Three qubits on a triangle with XY exchange, and one mode with rotating-wave coupling

With Pauli matrices X, Y, Z and an untruncated oscillator a, in units of a's quantum,
H = 0.5(X₁X₂ + Y₁Y₂ + X₁X₃ + Y₁Y₃ + X₂X₃ + Y₂Y₃) + a†a + [(X₁ − X₂ + X₃ − i(Y₁ − Y₂ + Y₃))a† + h.c.].
Bound the ground energy E from below, by sums of squares and by constraints on the ground state's moments.

Bounds are rounded outwards (lower ones down, upper ones up). Gaps and percentages come from the printed numbers.

H is real and commutes with Z₁Z₂Z₃(−1)^(a†a) and the relabelling (3 → 1, 1 → 3). A Ritz state with up to 10 quanta gives E ≤ −10.021699, which is S ≈ 9.02 below the uncoupled level at −1.000. Dropping the square A†A with A = X₁ − X₂ + X₃ − i(Y₁ − Y₂ + Y₃) + a leaves −6 − 2(Z₁ + Z₂ + Z₃) + 2.5(X₁X₂ + Y₁Y₂ + X₂X₃ + Y₂Y₃) − 1.5(X₁X₃ + Y₁Y₃), so E ≥ −16.7285, a gap of 0.74 S.

Any other squares A†A may be dropped too, if what remains acts on the qubits alone. Letting A combine a, a† and qubit operators of the same symmetry gives −11.5917, closing 77% of that gap. Further terms in A, the best pair first, with the runners-up in brackets:
Z₂a and Z₂a†: −10.2428, 97% closed (in their place, the pair with X₁Z₂X₃a would reach about −11.5345 and that with Y₁Z₂Y₃a −11.5345).
Z₁Z₃a and Z₁Z₃a†: −10.1686, 98% closed (in their place, the pair with Z₁Z₂Z₃a would reach about −10.1686 and that with X₁X₃a −10.2082).
(Z₁a + Z₃a) and (Z₁a† + Z₃a†): −10.021732, 99.9995% closed (in their place, the pair with (Z₁Z₂a + Z₂Z₃a) would reach about −10.021732 and that with Z₁Z₂Z₃a −10.167946).

Pruned and rounded, such a certificate is H = R + Σ Qᵢⱼvᵢ†vⱼ, with Q positive semidefinite and given by its lower triangle:
v = (X₁ + X₃, i(Y₁ + Y₃), X₂, iY₂, X₁Z₂ + Z₂X₃, i(Y₁Z₂ + Z₂Y₃), Z₁X₂ + X₂Z₃, i(Y₁Z₃ + Z₁Y₃), a, a†),
Q = [1.007; −0.054, 1.011; −1.007, 0.012, 1.012; 0.097, −1.006, −0.055, 1.007; −0.006, −0.166, 0.013, 0.165, 0.029; −0.312, −0.022, 0.314, 0.009, 0.008, 0.1; 0.011, 0.325, −0.025, −0.322, −0.054, −0.016, 0.107; −0.238, −0.017, 0.24, 0.007, 0.006, 0.075, −0.012, 0.059; 0.562, −0.543, −0.541, 0.565, 0.082, −0.154, −0.16, −0.118, 0.578; 0.438, 0.457, −0.459, −0.435, −0.082, −0.154, 0.16, −0.118, 0, 0.422].
Expanding reproduces H's terms with oscillators, here up to adjoints and relabelling:
X₁a: 0.562 + 0.438 = 1
iY₁a: 0.543 + 0.457 = 1
X₂a: −0.541 − 0.459 = −1
iY₂a: −0.565 − 0.435 = −1
a†a: 0.578 + 0.422 = 1
X₁Z₂a: 0.082 − 0.082 = 0
iY₁Z₂a: 0.154 − 0.154 = 0
Z₁X₂a: −0.16 + 0.16 = 0
iY₁Z₃a: 0.118 − 0.118 = 0
What remains is R = −7.067 − 0.008(Z₁ + Z₃) + 0.002Z₂ + 1.534(X₁X₂ + X₂X₃) + 1.992(Y₁Y₂ + Y₂Y₃) − 1.75(Z₁Z₂ + Z₂Z₃) − 1.69X₁X₃ − 0.77Y₁Y₃ − 1.166Z₁Z₃ + 0.002(X₁X₂Z₃ + Z₁X₂X₃) + 0.024(X₁Z₂X₃ + Z₁Z₂Z₃) + 0.018(Y₁Y₂Z₃ + Z₁Y₂Y₃) + 0.064Y₁Z₂Y₃, whose lowest eigenvalue gives E ≥ −11.861. This short version closes 73% of the first gap.

Allowing every A that is linear in the oscillator is the same as minimizing ⟨H⟩ over moments of degree 2 with all ⟨A†A⟩ ≥ 0, and gives −10.021732. An eigenstate also has ⟨[H, O]⟩ = 0.
A ground state has ⟨O†[H, O]⟩ ≥ 0 as well, since O cannot lower its energy. One case limits the fourth moment:
O = a²: ⟨2(X₁a†²a − X₂a†²a + X₃a†²a) − 2i(Y₁a†²a − Y₂a†²a + Y₃a†²a) + 2a†²a²⟩ ≤ 0.

With O running over the products whose commutator fits the degree, and ⟨Oᵢ†[H, Oⱼ]⟩ a positive matrix, these constraints leave the bound at −10.021732, a gap of 3.7e-6 S, both at degree 2 (67 moments, 0.1 s) and at degree 4 (161 moments, 2 s). The solver was too inaccurate to tell whether they give more. The solver's residuals are bounded with the ground state's ‖aᵏψ‖ ≤ 6ᵏ, which follows from taking those powers for O.

With ⟨H⟩ held below the Ritz bound, the squares and commutators of degree 4, with the limits on fourth moments, enclose these moments of the equal mixture of ground states:
moment | optimum with squares of degree 2 (uncertified) | proved
⟨X₁X₂⟩ | −0.518 | [−0.53, −0.50]
⟨Y₁Y₂⟩ | −0.518 | [−0.53, −0.50]
⟨X₁X₃⟩ | 0.481 | [0.47, 0.50]
⟨Y₁Y₃⟩ | 0.481 | [0.47, 0.50]
⟨X₁a⟩ | −1.497 | [−1.53, −1.46]
⟨iY₁a⟩ | −1.497 | [−1.53, −1.46]
⟨X₂a⟩ | 1.497 | [1.46, 1.53]
⟨iY₂a⟩ | 1.497 | [1.46, 1.53]
⟨a²⟩ | within 1e-4 of 0 | [−0.18, 0.18]